Quantum Max Cut on a graph with 8 vertices and 16 edges

On 8 qubits, hᵢⱼ = (1 − SWAPᵢⱼ)/2 projects on a singlet. Bound the top eigenvalue λ of Σ hᵢⱼ over the 16 edges 1–2, 1–4, 1–8, 2–3, 2–4, 2–7, 3–4, 3–6, 3–8, 4–5, 4–7, 5–6, 5–8, 6–7, 6–8, 7–8.

Bounds are rounded outwards (lower ones down, upper ones up). Percentages come from the printed bounds, and the share of λ that the matching achieves is rounded down.

Any state's score bounds λ from below. A maximum cut, {1,3,5,7} | {2,4,6,8}, misses 2–4, 6–8, and scores 14/2 as a product state. Singlets on the matching 1–8, 2–7, 3–6, 4–5 leave 1/4 on the other edges, and score 4 + 12/4 = 7.

From above, a star of d edges has Σh ≤ (d+1)/2, so the positive parts of 2⟨h⟩ − 1 form a fractional matching. Its dual, yᵢ + yⱼ ≥ 1 with y = 1/2 on every vertex, gives λ ≤ (16 + 4)/2 = 10.

Squares of Hermitian operators are nonnegative, and expand by h² = h and {hᵢⱼ, hᵢₖ} = (hᵢⱼ + hᵢₖ − hⱼₖ)/2. Images are under the 4 symmetries generated by (1 5)(2 6)(4 8) and (3 7).
  (2 − (h₁₂ + h₁₄ + h₁₈))² = 4 − 2(h₁₂ + h₁₄ + h₁₈) − 0.5(h₂₄ + h₂₈ + h₄₈), weight 25, 2 images
  (2 − (h₁₂ + h₂₃ + h₂₄ + h₂₇))² = 4 − 1.5(h₁₂ + h₂₃ + h₂₄ + h₂₇) − 0.5(h₁₃ + h₁₄ + h₁₇ + h₃₄ + h₃₇ + h₄₇), weight 18, 2 images
  (5 − 2(h₂₃ + h₃₄ + h₃₆ + h₃₈))² = 25 − 10(h₂₃ + h₃₄ + h₃₆ + h₃₈) − 2(h₂₄ + h₂₆ + h₂₈ + h₄₆ + h₄₈ + h₆₈), weight 5, 2 images
  (6 − 2(h₁₄ + h₂₄ + h₃₄ + h₄₇) − 3h₄₅)² = 36 − 11(h₁₄ + h₂₄ + h₃₄ + h₄₇) − 15h₄₅ − 2(h₁₂ + h₁₃ + h₁₇ + h₂₃ + h₂₇ + h₃₇) − 3(h₁₅ + h₂₅ + h₃₅ + h₅₇), weight 2, 2 images
The weighted sum is ≥ 0, with constant 2×25×4 + 2×18×4 + 2×5×25 + 2×2×36 = 738. Dropping non-edges, each coefficient of −h should reach 81:
  1–2, 5–6: 25×2 + 18×1.5 + 2×2 = 81
  1–4, 5–8: 25×2 + 18×0.5 + 2×11 = 81
  1–8, 4–5: 25×2 + 2×15 = 80, short by 1 each
  2–3, 2–7, 3–6, 6–7: 18×1.5 + 5×10 + 2×2 = 81
  2–4, 6–8: 25×0.5 + 18×1.5 + 2×5×2 + 2×11 = 81.5
  3–4, 3–8, 4–7, 7–8: 18×0.5 + 5×10 + 2×11 = 81
Since h ≤ 1, λ ≤ (738 + 2)/81 < 9.1359.

Diagonalization certifies 8.91754 ≤ λ ≤ 8.91755. Measured from the lower end, the stars are 12% off and these squares 2.4%. At level k of a hierarchy, a semidefinite program finds the best sum of squares of degree-k polynomials in Paulis or swaps:
  Pauli level 1 (13 moments): λ ≤ 13.0001, 46% off
  swap level 1 (88 moments): λ ≤ 8.9237, 0.069% off
  Pauli level 2 (88 moments): λ ≤ 8.91787, 0.0037% off
  swap level 1 plus products of two edges (224 moments, 0.3 s): λ ≤ 8.91755, <0.001% off

Uncertified ⟨h⟩ at swap level 1 (in brackets, the top eigenstate), for one edge of each symmetry class: 0.70 (0.70) on 1–2, 0.61 (0.61) on 1–4, 0.67 (0.66) on 1–8, 0.64 (0.63) on 2–3, 0.02 (0.02) on 2–4, 0.59 (0.60) on 3–4.

Total spin 4 scores 0. For each lower total spin S, the top eigenvalue, and its bound from swap level 1 with ⟨hS²⟩ = S(S+1)⟨h⟩ imposed:
  S = 3, irrep [7,1], dimension 8 − 1 = 7: x/2 ≈ 3.671, where x³ − 16x² + 81x − 128 = 0; bound 3.672
  S = 2, irrep [6,2], dimension 28 − 8 = 20: 6.353; bound 6.382
  S = 1, irrep [5,3], dimension 56 − 28 = 28: 8.061; bound 8.100
  S = 0, irrep [4,4], dimension 70 − 56 = 14: 8.918; bound 8.924
Only S = 0 has a bound reaching λ.

By the printed squares alone, the matching achieves 7/9.1359 ≥ 76.6% of λ.